Weighted clusters for the spin-1 Heisenberg model with single-ion anisotropy on a three-coordinated hexagonal net, J = (1, 1, 1), Δ = 1, D = 2

Spins 1 sit on an infinite three-coordinated hexagonal net. Its 3D cell has twelve sites (A1 to A12), and A4(0,0,−1) is A4 shifted by (0,0,−1) cells. Each cell's 18 bonds form three symmetry classes:
class 1, J₁ = 1: A1–A4(0,0,−1), A2–A3, A5–A12, A6–A7, A8–A11, A9–A10 (making dimers)
class 2, J₂ = 1: A1–A2, A3–A4, A5–A6, A7–A12(0,0,−1), A8–A10(−1,0,0), A9–A11(1,0,1) (making dimers)
class 3, J₃ = 1: A1–A5, A2–A8, A3–A7(0,1,1), A4–A9, A6–A11(0,−1,0), A10–A12 (making dimers)
H = Σ J (SˣᵢSˣⱼ + SʸᵢSʸⱼ + Δ SᶻᵢSᶻⱼ) + D Σ (Sᶻᵢ)² counts each bond once, with Δ = 1, D = 2 and ħ = 1. Bound the ground-state energy per site, e.

Bounds are rounded outwards (lower ones down, upper ones up), and a tiny safety margin can shift even round values. Gaps and percentages come from the printed numbers.

Let t₁, t₂, t₃ be the means of ⟨SˣSˣ + SʸSʸ⟩ over each class, z₁, z₂, z₃ those of ⟨SᶻSᶻ⟩ over each class and q that of ⟨(Sᶻ)²⟩ over the sites. Then e = 0.5 t₁ + 0.5 t₂ + 0.5 t₃ + 0.5 z₁ + 0.5 z₂ + 0.5 z₃ + 2q. One bond splits by its total Sᶻ, with levels −2, 1, −1, −1, 1, 1. (Sᶻ)² is 0 or 1. Term by term, e ≥ −(3/2) × 2 = −3.0000.

Any state bounds e from above. These repeat a unit along the given cell vectors, perhaps with commuting or disjoint gates on top, so that interval arithmetic can evaluate them on the infinite lattice.
optimized unit | repeated by | e ≤
twelve unentangled spins | (1,0,0) (0,1,0) (0,0,1) | −0.6666
one 10-site, one 9-site, one 3-site and one 2-site cluster | (1,0,0) (0,1,0) (0,0,2) | −0.8043
one 8-site and one 4-site cluster joined by two 3-site and three 2-site gates | (1,0,0) (0,1,0) (0,0,1) | −0.8928

For Anderson's cluster bound, spread one cell's total couplings, 6 for t₁, 6 for t₂, 6 for t₃, 6 for z₁, 6 for z₂, 6 for z₃ and 24 for q, over the matching terms in a cluster, to make an operator W. Averaged over its symmetry copies, ⟨W⟩ = 12e in the ground state, so e ≥ λ/12 for its lowest eigenvalue λ. The weights can be tuned, and other terms added with weights that cancel over equivalent places, since neither changes that average. These are five of 37 clusters tried with tuned weights, each the best trade-off of bound and simplicity in its size range, except III, picked as a weaker contrast:
I, A1 with its three neighbours and one further site: A1, A4(0,0,−1), A5, A2, A12
II, a class-2 bond with its four neighbours: A1, A2, A3, A4(0,0,−1), A5, A8
III, a class-3 bond with two of its four neighbours and two further sites: A1, A5, A12, A4(0,0,−1), A3(0,0,−1), A7(0,0,1)
IV, A1 with its three neighbours and three further sites: A1, A4(0,0,−1), A5, A2, A12, A9(0,0,−1), A3(0,0,−1)
V, A1 with its three neighbours and five further sites: A1, A4(0,0,−1), A5, A2, A12, A9(0,0,−1), A3(0,0,−1), A6, A8

The table has certified lower bounds on e, with the number of free weights in brackets. The gap is from a row's best bound to the best trial state's energy, relative to 2.2261, that state's depth below the infinite-temperature energy 4/3.
cluster | sites | bonds by class | equal weights | tuned weights | added pair terms | added three-site terms | gap | seconds
I | 5 | 2+1+1 | −1.2459 | −1.0793 (6) | −1.0626 (10) | −1.0625 (24) | 7.6% | 0.6
II | 6 | 2+1+2 | −1.1797 | −1.0373 (2) | none free | none free | 6.5% | 0.6
III | 6 | 2+2+1 | −1.2720 | −1.2247 (2) | none free | none free | 15% | 0.5
IV | 7 | 2+2+2 | −1.1666 | −1.0200 (12) | −1.0143 (30) | −1.0139 (114) | 5.4% | 23
V | 9 | 2+3+3 | −1.1482 | −0.9858 (18) | −0.9695 (53) | not run | 3.4% | 59
On V, tuned weights close 64% of the gap from −1.1482 and added pair terms 6.4%. The 5 sites of I beat the 6 of III by 0.1622.

Number the sites of II from 1 to 6. Each row's terms share its weight evenly.
for | terms | equal weight | mean in a ground state of that W | tuned weight
t₁ | 1–4, 2–3 | 6 | −0.945 | 6
t₂ | 1–2 | 6 | −1.138 | 6
t₃ | 1–5, 2–6 | 6 | −0.945 | 6
z₁ | 1–4, 2–3 | 6 | −0.109 | 6
z₂ | 1–2 | 6 | −0.229 | 6
z₃ | 1–5, 2–6 | 6 | −0.109 | 6
q | 1, 2 | 8 | 0.450 | 20.2
q | 3, 4 | 8 | 0.193 | 1.9
q | 5, 6 | 8 | 0.193 | 1.9
Equal weights let q be 0.193 on site 5 but 0.450 on the equivalent site 1. Tuning gives these two terms the weights 0.95 and 10, and both means become 0.355 in a mixture of the tuned W's lowest states. For total Sᶻ = 0, 1, 2, 3, 4, W's lowest levels are −12.4466, −11.9424, −10.4372, −7.6442, −2.5646, and no other sector goes below the least of them. With these rounded weights, interval Cholesky factorization proves W ≥ −12.4467, so e ≥ −1.0373.

The best lower bound is the table's entry for V with added pair terms, whose certificate isn't printed. So −0.9695 ≤ e ≤ −0.8928, which is 0.2262 to 0.3029 below the unentangled state's −0.6666.
uncertified mean | optimum of cluster V | best trial state | difference × coefficient in e
t₁ | −1.0158 | −0.9716 | 0.0221
t₂ | −1.0166 | −0.9716 | 0.0225
t₃ | −0.9932 | −0.9763 | 0.0085
z₁ | −0.1110 | −0.1004 | 0.0053
z₂ | −0.1104 | −0.1009 | 0.0048
z₃ | −0.1043 | −0.1005 | 0.0019
q | 0.3531 | 0.3589 | 0.0116
The last column adds up to 0.0767, which is cluster V's gap.

Retuning cluster IV, without added terms, at other values of D gives these bounds, beside some of its uncertified means:
D | e ≥ | q
0.5 | −1.6772 | 0.54
1 | −1.4284 | 0.46
1.5 | −1.2108 | 0.41
2.5 | −0.8559 | 0.30
3 | −0.7184 | 0.25
4 | −0.5180 | 0.16
Used as a trial state at another D, the original ground state has energy e + (q)(D − 2), which can't be below that row's bound. Since e ≤ −0.8928, D = 4 gives q ≥ (−0.5180 + 0.8928)/2 ≥ 0.187 and D = 0.5 gives q ≤ (−1.6772 + 0.8928)/(−1.5) ≤ 0.523.